4-state Potts model on the square lattice, with J₁, J₂, J₃, J₄ and J₅

The infinite square lattice consists of the integer points (x, y), with metric R² = x² + y². Each site has one of 4 colours s, and H = Σ J δ(sᵢ, sⱼ), counting each pair once, with couplings labelled by symmetry class.

class | R² | example | pairs per site
1 | 1 | (0,0) to (1,0) | 2
2 | 2 | (0,0) to (1,1) | 2
3 | 4 | (0,0) to (2,0) | 2
4 | 5 | (0,0) to (2,1) | 4
5 | 8 | (0,0) to (2,2) | 2

Bound the ground-state energy per site, E₀, for (J₁, J₂, J₃, J₄, J₅) = (−3, 1, 1, 1, 1), (4, −3, 1, 1, 1), (6, 1, 3, 1, 2), (6, 4, 2, 3, 1), (−3, −2, 1, 1, 1) and (3, 1, −1, 2, 1).

With spatial averages P = ⟨δ(sᵢ, sⱼ)⟩, the energy per site is E = 2J₁P₁ + 2J₂P₂ + 2J₃P₃ + 4J₄P₄ + 2J₅P₅. An inequality that holds in every state of a small cluster can be averaged over all the cluster's symmetry images. That makes it a linear constraint on these moments in any configuration, periodic or not. Below, a, b, c, … are the values on a cluster's sites, in order, and brackets give the classes of their pairs. Each step adds a constraint that the last optimum violates, and minimizes E again. The steps were picked from a wider search, with the final certificate known.

For (−3, 1, 1, 1, 1), E = −6P₁ + 2P₂ + 2P₃ + 4P₄ + 2P₅. Term by term, E ≥ −6 at the moments (P₁, P₂, P₃, P₄, P₅) = (1, 0, 0, 0, 0).
On the straight row a (0,0), b (1,0), c (2,0) [ab, bc in class 1; ac in 3], weights 1, −1, 1 give ⟨Σ N²⟩ = 3 − 4P₁ + 2P₃ ≥ 1, or L₁ = 1 − 2P₁ + P₃ ≥ 0. Here N is the total weight of the sites of one colour, and 4 integers with a given sum have the least Σ N² when as equal as possible. It was −1 at the last optimum; now linear programming gives E ≥ −4 at (1, 0, 1, 0, 0).
On the right triangle a (0,0), b (1,0), c (0,1) [ab, ac in 1; bc in 2], weights −1, 1, 1 give ⟨Σ N²⟩ = 3 − 4P₁ + 2P₂ ≥ 1, or L₂ = 1 − 2P₁ + P₂ ≥ 0. It was −1; now E ≥ −3 at (1/2, 0, 0, 0, 0).
On a (−1,0), b (0,0), c (1,0), d (0,1) [ab, bc, bd in 1; ad, cd in 2; ac in 3], weights 1, −1, 1, 1 give ⟨Σ N²⟩ = 4 − 6P₁ + 4P₂ + 2P₃ ≥ 1+1, or L₃ = 1 − 3P₁ + 2P₂ + P₃ ≥ 0. It was −1/2; now E ≥ −8/3 at (2/3, 1/3, 1/3, 0, 0).
On a (−1,−1), b (0,0), c (1,0), d (0,1) [bc, bd in 1; ab, cd in 2; ac, ad in 4], weights 1, −1, 1, 1 give ⟨Σ N²⟩ = 4 − 4P₁ + 4P₄ ≥ 1+1, or L₄ = 1 − 2P₁ + 2P₄ ≥ 0. It was −1/3; now E ≥ −5/2 at (1/2, 1/4, 0, 0, 0).
The certificate is E + 5/2 = L₁ + L₃ + (1/2)L₄ + 3P₄ + 2P₅, in which no term is negative. From above, a search of periodic cells suggests colour 1 at (0,0), (3,0), (0,3), (3,3); colour 2 at (1,1), (2,1), (1,2), (2,2); colour 3 at (1,0), (2,0), (1,3), (2,3); otherwise colour 4, with periods (4,0), (0,4) (16-site 4×4 cell). Per cell 16 of 32, 8 of 32, 0 of 32, 0 of 64 and 0 of 32 pairs are alike, which matches the optimum, so E₀ = −5/2.
Relative to the ordering energy (a uniformly random configuration’s energy minus this one’s), 1 + 5/2 = 7/2, the gap went 100%, 43%, 14%, 4.8%, 0, and dropping one constraint reopens it to 14% (L₃) or 4.8% (L₄). Dropping just L₁ costs nothing. For general couplings the multipliers are 2J₃ − J₂ on L₁, J₂ on L₃, (−2J₁ − J₂ − 4J₃)/2 on L₄, 2J₁ + J₂ + 4J₃ + 4J₄ on P₄ and 2J₅ on P₅. Varying J₅ alone, the proof holds for J₅ ≥ 0.

For (4, −3, 1, 1, 1), E = 8P₁ − 6P₂ + 2P₃ + 4P₄ + 2P₅. With L₁ to L₄, E ≥ −6 at (0, 1, 0, 0, 0).
On (0,0), (1,1), (2,2) [ab, bc in 2; ac in 5], weights 1, −1, 1 give ⟨Σ N²⟩ = 3 − 4P₂ + 2P₅ ≥ 1, or L₅ = 1 − 2P₂ + P₅ ≥ 0. It was −1; now E ≥ −4 at (0, 1, 0, 0, 1).
On (0,0), (2,0), (1,1) [ac, bc in 2; ab in 3], weights 1, 1, −1 give ⟨Σ N²⟩ = 3 − 4P₂ + 2P₃ ≥ 1, or L₆ = 1 − 2P₂ + P₃ ≥ 0. It was −1; now E ≥ −3 at (0, 1/2, 0, 0, 0).
On a (0,0), b (2,0), c (1,1), d (0,2) [ac, bc, cd in 2; ab, ad in 3; bd in 5], weights 1, 1, −1, 1 give ⟨Σ N²⟩ = 4 − 6P₂ + 4P₃ + 2P₅ ≥ 1+1, or L₇ = 1 − 3P₂ + 2P₃ + P₅ ≥ 0. It was −1/2; now E ≥ −8/3 at (0, 2/3, 1/3, 0, 1/3).
On the centred square a (0,0), b (2,0), c (1,1), d (0,2), e (2,2) [ac, bc, cd, ce in 2; ab, ad, be, de in 3; ae, bd in 5], weights 1, 1, −2, 1, 1 give ⟨Σ N²⟩ = 8 − 16P₂ + 8P₃ + 4P₅ ≥ 1+1, or L₈ = 3 − 8P₂ + 4P₃ + 2P₅ ≥ 0. It was −1/3; now E ≥ −5/2 at (0, 3/4, 1/2, 0, 1/2).
The certificate is E + 5/2 = L₅ + (1/2)L₈ + 8P₁ + 4P₄. Take colour 1 where x − y ≡ 0, 2 mod 8; colour 2 for 4, 6; colour 3 for 1, 7; otherwise colour 4 (8-site cell). Per cell 0 of 16, 12 of 16, 8 of 16, 0 of 32 and 8 of 16 pairs are alike, which matches the optimum, so E₀ = −5/2.
Relative to the ordering energy, 5/2 + 5/2 = 5, the gap went 70%, 30%, 10%, 3.3%, 0, and dropping one constraint reopens it to 15% (L₅) or 3.3% (L₈). The simpler choice of colour 1 where x + y ≡ 0 mod 2; otherwise colour 2 (2-site √2×√2 cell) has moments (0, 1, 1, 0, 1), so the certificate's nonzero term is L₈ = 1, and it lies (1/2)·1 = 1/2 above the lower bound.

For (6, 1, 3, 1, 2), E = 12P₁ + 2P₂ + 6P₃ + 4P₄ + 4P₅. With L₁ to L₈, E ≥ 0 at (0, 0, 0, 0, 0).
On a (0,0), b (1,0), c (2,0), d (0,1), e (0,2) [ab, ad, bc, de in 1; bd in 2; ac, ae in 3; be, cd in 4; ce in 5], unit weights give ⟨Σ N²⟩ = 5 + 8P₁ + 2P₂ + 4P₃ + 4P₄ + 2P₅ ≥ 4+1+1+1, or L₉ = −1 + 4P₁ + P₂ + 2P₃ + 2P₄ + P₅ ≥ 0. It was −1; now E ≥ 2 at (0, 0, 0, 1/2, 0).
On the centred square a (0,−1), b (−1,0), c (0,0), d (1,0), e (0,1) [ac, bc, cd, ce in 1; ab, ad, be, de in 2; ae, bd in 3], unit weights give ⟨Σ N²⟩ = 5 + 8P₁ + 8P₂ + 4P₃ ≥ 4+1+1+1, or L₁₀ = −1 + 4P₁ + 4P₂ + 2P₃ ≥ 0. It was −1, but (0, 1/4, 0, 3/8, 0) still reaches 2.
On a (0,0), b (1,0), c (2,0), d (0,2), e (2,2) [ab, bc in 1; ac, ad, ce, de in 3; bd, be in 4; ae, cd in 5], unit weights give ⟨Σ N²⟩ = 5 + 4P₁ + 8P₃ + 4P₄ + 4P₅ ≥ 4+1+1+1, or L₁₁ = −1 + 2P₁ + 4P₃ + 2P₄ + 2P₅ ≥ 0. It was −1/4; now E ≥ 11/5 at (0, 1/5, 1/10, 3/10, 0).
On a (0,0), b (2,0), c (0,1), d (2,1), e (0,2), f (2,2) [ac, bd, ce, df in 1; ab, ae, bf, cd, ef in 3; ad, bc, cf, de in 4; af, be in 5], unit weights give ⟨Σ N²⟩ = 6 + 8P₁ + 10P₃ + 8P₄ + 4P₅ ≥ 4+4+1+1, or L₁₂ = −2 + 4P₁ + 5P₃ + 4P₄ + 2P₅ ≥ 0. It was −3/10; now E ≥ 5/2 at (0, 1/8, 1/4, 3/16, 0).
The certificate is E − 5/2 = (1/2)L₁₀ + L₁₂ + 6P₁ + 2P₅. Take colour 1 where 2x − y ≡ 0, 3 mod 8; colour 2 for 1, 6; colour 3 for 4, 7; otherwise colour 4 (8-site cell). Per cell 0 of 16, 4 of 16, 0 of 16, 16 of 32 and 0 of 16 pairs are alike, and the moments are (0, 1/4, 0, 1/2, 0), so E₀ = 5/2.
Relative to the ordering energy, 7 − 5/2 = 9/2, the gap went 56%, 11%, 11%, 6.7%, 0, and dropping one constraint reopens it to 11% (L₁₀) or 6.7% (L₁₂). The simpler choice of colour 1 where 2x − y ≡ 0 mod 6; colour 2 for 3; colour 3 for 1, 4; otherwise colour 4 (6-site cell) has moments (0, 1/3, 0, 5/12, 1/2), so the certificate's nonzero terms are L₁₀ = 1/3, L₁₂ = 2/3 and P₅ = 1/2, and it lies (1/2)·(1/3) + 2/3 + 2·(1/2) = 11/6 above the lower bound.

For (6, 4, 2, 3, 1), E = 12P₁ + 8P₂ + 4P₃ + 12P₄ + 2P₅. With L₁ to L₁₂, E ≥ 2 at (0, 0, 1/2, 0, 0).
On a (0,0), b (1,0), c (2,0), d (0,1), e (1,1) [ab, ad, bc, be, de in 1; ae, bd, ce in 2; ac in 3; cd in 4], unit weights give ⟨Σ N²⟩ = 5 + 10P₁ + 6P₂ + 2P₃ + 2P₄ ≥ 4+1+1+1, or L₁₃ = −1 + 5P₁ + 3P₂ + P₃ + P₄ ≥ 0. It was −1/2; now E ≥ 20/7 at (1/7, 0, 2/7, 0, 0).
On a (0,0), b (2,0), c (0,1), d (2,1), e (1,2) [ac, bd in 1; ce, de in 2; ab, cd in 3; ad, ae, bc, be in 4], unit weights give ⟨Σ N²⟩ = 5 + 4P₁ + 4P₂ + 4P₃ + 8P₄ ≥ 4+1+1+1, or L₁₄ = −1 + 2P₁ + 2P₂ + 2P₃ + 4P₄ ≥ 0. It was −1/7; now E ≥ 3 at (1/12, 1/12, 1/3, 0, 0).
On a (1,0), b (2,0), c (0,1), d (1,1), e (0,2) [ab, ad, cd, ce in 1; ac, bd, de in 2; ae, bc in 4; be in 5], unit weights give ⟨Σ N²⟩ = 5 + 8P₁ + 6P₂ + 4P₄ + 2P₅ ≥ 4+1+1+1, or L₁₅ = −1 + 4P₁ + 3P₂ + 2P₄ + P₅ ≥ 0. It was −5/12; now E ≥ 93/26 at (1/52, 11/52, 7/26, 0, 15/52).
On a (0,−1), b (0,0), c (1,0), d (2,0), e (1,1), f (2,1) [ab, bc, cd, ce, df, ef in 1; ac, be, cf, de in 2; bd in 3; ad, ae, bf in 4; af in 5], unit weights give ⟨Σ N²⟩ = 6 + 12P₁ + 8P₂ + 2P₃ + 6P₄ + 2P₅ ≥ 4+4+1+1, or L₁₆ = −2 + 6P₁ + 4P₂ + P₃ + 3P₄ + P₅ ≥ 0. It was −25/52; now E ≥ 48/11 at (0, 7/22, 2/11, 0, 6/11).
On a (0,0), b (1,0), c (2,0), d (0,1), e (1,1), f (2,1), g (0,2), k (1,2), l (2,2) [ab, ad, bc, be, cf, de, dg, ef, ek, fl, gk, kl in 1; ae, bd, bf, ce, dk, eg, el, fk in 2; ac, ag, bk, cl, df, gl in 3; af, ak, bg, bl, cd, ck, dl, fg in 4; al, cg in 5], unit weights give ⟨Σ N²⟩ = 9 + 24P₁ + 16P₂ + 12P₃ + 16P₄ + 4P₅ ≥ 9+4+4+4, or L₁₇ = −3 + 6P₁ + 4P₂ + 3P₃ + 4P₄ + P₅ ≥ 0. It was −7/11; now E ≥ 5 at (0, 1/6, 1/2, 0, 5/6).
The certificate is E − 5 = L₁₆ + L₁₇ + 5P₄. Take colour 1 where 3x − y ≡ 0, 2 mod 8; colour 2 for 3, 5; colour 3 for 4, 6; otherwise colour 4 (8-site cell). Per cell 0 of 16, 4 of 16, 8 of 16, 0 of 32 and 8 of 16 pairs are alike, and the moments are (0, 1/4, 1/2, 0, 1/2), so E₀ = 5.
Relative to the ordering energy, 19/2 − 5 = 9/2, the gap went 67%, 48%, 44%, 32%, 14%, 0, and dropping one constraint reopens it to 5.6% (L₁₆) or 14% (L₁₇). The simpler choice of colour 1 where x − y ≡ 0 mod 4; colour 2 for 2; colour 3 for 1; otherwise colour 4 (4-site cell) has moments (0, 1/2, 0, 0, 1), so the certificate's nonzero term is L₁₆ = 1, and it lies 1 above the lower bound.

For (−3, −2, 1, 1, 1), E = −6P₁ − 4P₂ + 2P₃ + 4P₄ + 2P₅. With L₁ to L₁₇, E ≥ −19/4 at (5/8, 1/2, 1/4, 1/8, 0).
On a (0,−1), b (1,0), c (2,0), d (0,1) [bc in 1; ab, bd in 2; ad in 3; ac, cd in 4], weights 1, −1, 1, 1 give ⟨Σ N²⟩ = 4 − 2P₁ − 4P₂ + 2P₃ + 4P₄ ≥ 1+1, or L₁₈ = 1 − P₁ − 2P₂ + P₃ + 2P₄ ≥ 0. It was −1/8; now E ≥ −14/3 at (2/3, 1/2, 1/3, 1/6, 0).
On a (1,0), b (2,0), c (0,1), d (1,1), e (0,2), with [ab] for δ(a, b), add these lines, whose means follow the arrows:
  −([ad] + [cd]) → −2P₁
  −[ac] − 2([bd] + [de]) → −5P₂
  2([ae] + [bc]) → 4P₄
  2[be] → 2P₅
Over 4⁵ states the least sum is −3, so L₁₉ = 3 − 2P₁ − 5P₂ + 4P₄ + 2P₅ ≥ 0. It was −1/6; now E ≥ −50/11 at (7/11, 5/11, 3/11, 3/22, 0).
On a (0,0), b (2,0), c (0,1), d (1,1), e (1,2), f (2,2), add:
  −([cd] + [de]) → −2P₁
  −([ad] + [bd] + [df]) → −3P₂
  [ae] + [bc] + [be] + [cf] → 4P₄
  [af] → P₅
Over 4⁶ states the least sum is −2, so L₂₀ = 2 − 2P₁ − 3P₂ + 4P₄ + P₅ ≥ 0. It was −1/11; now E ≥ −9/2 at (3/4, 1/2, 1/2, 1/4, 0).
The certificate is E + 9/2 = 2L₁ + (1/2)L₅ + L₂₀ + (1/2)P₅. Take colour 1 where y ≡ 0, 1 mod 4; otherwise colour 2 (4-site cell). Per cell 6 of 8, 4 of 8, 4 of 8, 4 of 16 and 0 of 8 pairs are alike, which matches the optimum, so E₀ = −9/2.
Relative to the ordering energy, −1/2 + 9/2 = 4, the gap went 6.3%, 4.2%, 1.1%, 0, and dropping one constraint reopens it to 13% (L₁) or 1.1% (L₂₀). Dropping just L₅ costs nothing. For general couplings the multipliers are 2J₃ on L₁, −2J₁ − 4J₃ − 2J₄ on L₄, (−3J₁ − 2J₂ − 6J₃ − 6J₄)/2 on L₅, J₁ + 2J₃ + 2J₄ on L₂₀ and (J₁ + 2J₂ + 2J₃ + 2J₄ + 4J₅)/2 on P₅. Varying J₄ alone, the proof holds for 1/2 ≤ J₄ ≤ 1.

For (3, 1, −1, 2, 1), E = 6P₁ + 2P₂ − 2P₃ + 8P₄ + 2P₅. With L₁ to L₂₀, E ≥ −4/3 at (0, 1/3, 1, 0, 0).
On (0,0), (2,0), (0,2) [ab, ac in 3; bc in 5], weights −1, 1, 1 give ⟨Σ N²⟩ = 3 − 4P₃ + 2P₅ ≥ 1, or L₂₁ = 1 − 2P₃ + P₅ ≥ 0. It was −1; now E ≥ −1/4 at (0, 3/8, 1/2, 0, 0).
On a (0,0), b (1,0), c (0,1), d (1,1), e (2,1), f (1,2), g (2,2), add:
  3([ab] + [ac] + [bd] + [cd] + [de] + [df] + [eg] + [fg]) → 24P₁
  4([ad] + [dg]) + [bc] + [be] + [cf] + [ef] → 12P₂
  [bf] + [ce] → 2P₃
  3([ae] + [af] + [bg] + [cg]) → 12P₄
  4[ag] → 4P₅
Over 4⁷ states the least sum is 6, so L₂₂ = −3 + 12P₁ + 6P₂ + P₃ + 6P₄ + 2P₅ ≥ 0. It was −1/4; now E ≥ −1/6 at (0, 5/12, 1/2, 0, 0).
The certificate is E + 1/6 = (7/6)L₂₁ + (1/3)L₂₂ + 2P₁ + 6P₄ + (1/6)P₅. Take colour 1 at (0,0); colour 2 at (1,1); colour 3 at (0,1); otherwise colour 4, with periods (2,0), (0,2) (4-site 2×2 cell). Per cell 0 of 8, 0 of 8, 8 of 8, 0 of 16 and 8 of 8 pairs are alike, and the moments are (0, 0, 1, 0, 1), so −1/6 ≤ E₀ ≤ 0. The gap, (1/6)·1 = 1/6, comes from P₅ = 1. The search did not close it.
Relative to the ordering energy, 4, the gap went 33%, 6.3%, 4.2%, and dropping one constraint widens it to 33% (L₂₁) or 6.3% (L₂₂). The simpler choice of colour 1 where y ≡ 0 mod 3; colour 2 for 2; otherwise colour 3 (3-site cell) has moments (1/2, 0, 1/2, 0, 0), so the certificate's nonzero terms are L₂₂ = 7/2 and P₁ = 1/2, and it lies (1/3)·(7/2) + 2·(1/2) = 13/6 above the lower bound.

The searches whose results were kept took 0.6 s.